Rydberg blockade on a tetrakis hexahedron, at detuning Δ = 1

Among 14 atoms, the blockaded pairs are the path 1–2–…–14, 1–4, 1–6, 1–7, 2–4, 2–7, 2–12, 2–13, 3–10, 3–12, 4–6, 4–10, 5–9, 5–10, 6–8, 6–9, 7–13, 7–14, 8–14, 9–11, 9–14, 10–12, 11–14, 12–14. No such pair may be doubly excited. In units of half the Rabi frequency, H = −Σ σˣᵢ − Δk on the allowed configurations, where k counts excited atoms and Δ = 1. Bound the lowest energy E₀.

Bounds, including those on Hψ/ψ, ⟨k⟩ and the cliques' levels, are rounded outwards (lower ones down, upper ones up). Widths come from the printed bounds.

Keeping the blockade only inside the cliques {1,4,6}, {2,3,12}, {5,9,10}, {7,8,14}, {11}, {13} enlarges the space, which can only lower the energy. Each clique is then a superatom whose drive grows as √size, with lowest level −(1 + √(1 + 4×3))/2 > −2.303 and −(1 + √(1 + 4×1))/2 > −1.619, so E₀ ≥ −4×2.303 − 2×1.619 = −12.45.

Off-diagonal elements are ≤ 0, so E₀ ≥ min Hψ/ψ for any ψ > 0 (Barta). The N(k) configurations with k excitations leave at most F(k) atoms free to be excited. Take ψ = 0.9ᵏ. Then Hψ/ψ (last column) is lowest for an excited set that leaves the most free:
k | N | such a set | its free atoms | F | −k/0.9 − k − 0.9F ≥
0 | 1 | {} | {1…14} | 14 | −12.6
1 | 14 | {1} | {3,5,8…14} | 9 | −10.22
2 | 55 | {1,3} | {5,8,9,11,13,14} | 6 | −9.63
3 | 64 | {1,3,5} | {8,11,13,14} | 4 | −9.94
4 | 25 | {1,3,5,8} | {11,13} | 2 | −10.25
5 | 6 | {1,3,5,8,11} | {13} | 1 | −11.46
6 | 1 | {1,3,5,8,11,13} | {} | 0 | −12.67
So this ψ gives E₀ ≥ −12.67. From above, ψ = 2.4ᵏ weights the rows by N×5.76ᵏ ≈ 1, 80.6, 1825, 12,231, 27,519, 38,042, 36,520. The unrounded weights give ⟨k⟩ ≥ 4.817, so E₀ ≤ −(1 + 2/2.4)⟨k⟩ ≤ −8.83.

Now let ψ be any function of k. Barta gives E₀ ≥ −10.3 if every ratio r(k) = ψ(k+1)/ψ(k) has F(k)r(k) ≤ 10.3 − k − k/r(k−1). Rounding each down:
  r(0) = 10.3/14 → 0.735
  r(1) = (10.3 − 1 − 1/0.735)/9 → 0.882
  r(2) = (10.3 − 2 − 2/0.882)/6 → 1.005
  r(3) = (10.3 − 3 − 3/1.005)/4 → 1.078
  r(4) = (10.3 − 4 − 4/1.078)/2 → 1.294
  r(5) = (10.3 − 5 − 5/1.294)/1 → 1.436
and finally 10.3 − 6 − 6/1.436 ≈ 0.12 ≥ 0. This is a tridiagonal eigenproblem with squared off-diagonals (k+1)F(k) = 14, 18, 18, 16, 10, 6. Rayleigh's upper bound replaces F(k) by its mean (k+1)N(k+1)/N(k), giving 14, 2²×55/14 ≈ 15.7, 3²×64/55 ≈ 10.5, 4²×25/64 ≈ 6.25, 5²×6/25 ≈ 6.00, 6²×1/6 ≈ 6.00.

Or each excited atom brings its own factor:
atoms | neighbours | factor | true occupation ≈
1, 3, 5, 8, 11, 13 | 1: {2,4,6,7} | 1.14 | 0.70
2, 4, 6, 7, 9, 10, 12, 14 | 2: {1,3,4,7,12,13} | 0.55 | 0.002
Of the 166 configurations, none is worse than the first of these three:
  {4,7,9,12} excited, none free: −4 − 4/0.55 ≥ −11.273
  {1,3,5,8,11,13} excited, none free: −6 − 6/1.14 ≥ −11.264
  none excited, all free: −6×1.14 − 8×0.55 ≥ −11.240
So E₀ ≥ −11.273, against −12.67 with one factor.

Barta's and Rayleigh's bounds, each optimized separately, with parameters counted after symmetry and widths relative to the 3.7604 that driving provably gains below −6:
  ψ(k), from the two tridiagonal eigenvalues (6 parameters): [−10.2903, −8.9305], 36%
  a factor per excited atom (2 parameters): [−11.2572, −9.7564], 40%
  × a function of k (7 parameters): [−9.9789, −9.7591], 5.8%
  × a factor per free atom (9 parameters): [−9.7851, −9.7602], 0.66%
  × second-neighbour pair factors (11 parameters): [−9.7633, −9.7604], 0.077%
  eigenvector (all 166 configurations): [−9.7605, −9.7604]

Eigenvectors also give E₀ ≥ −8.7549 at Δ = 0.75 and −10.8539 at 1.25. By concavity in Δ, the ground state's ⟨k⟩ lies between 4(9.7604 − 8.7549) = 4.022 and 4(10.8539 − 9.7604) = 4.374.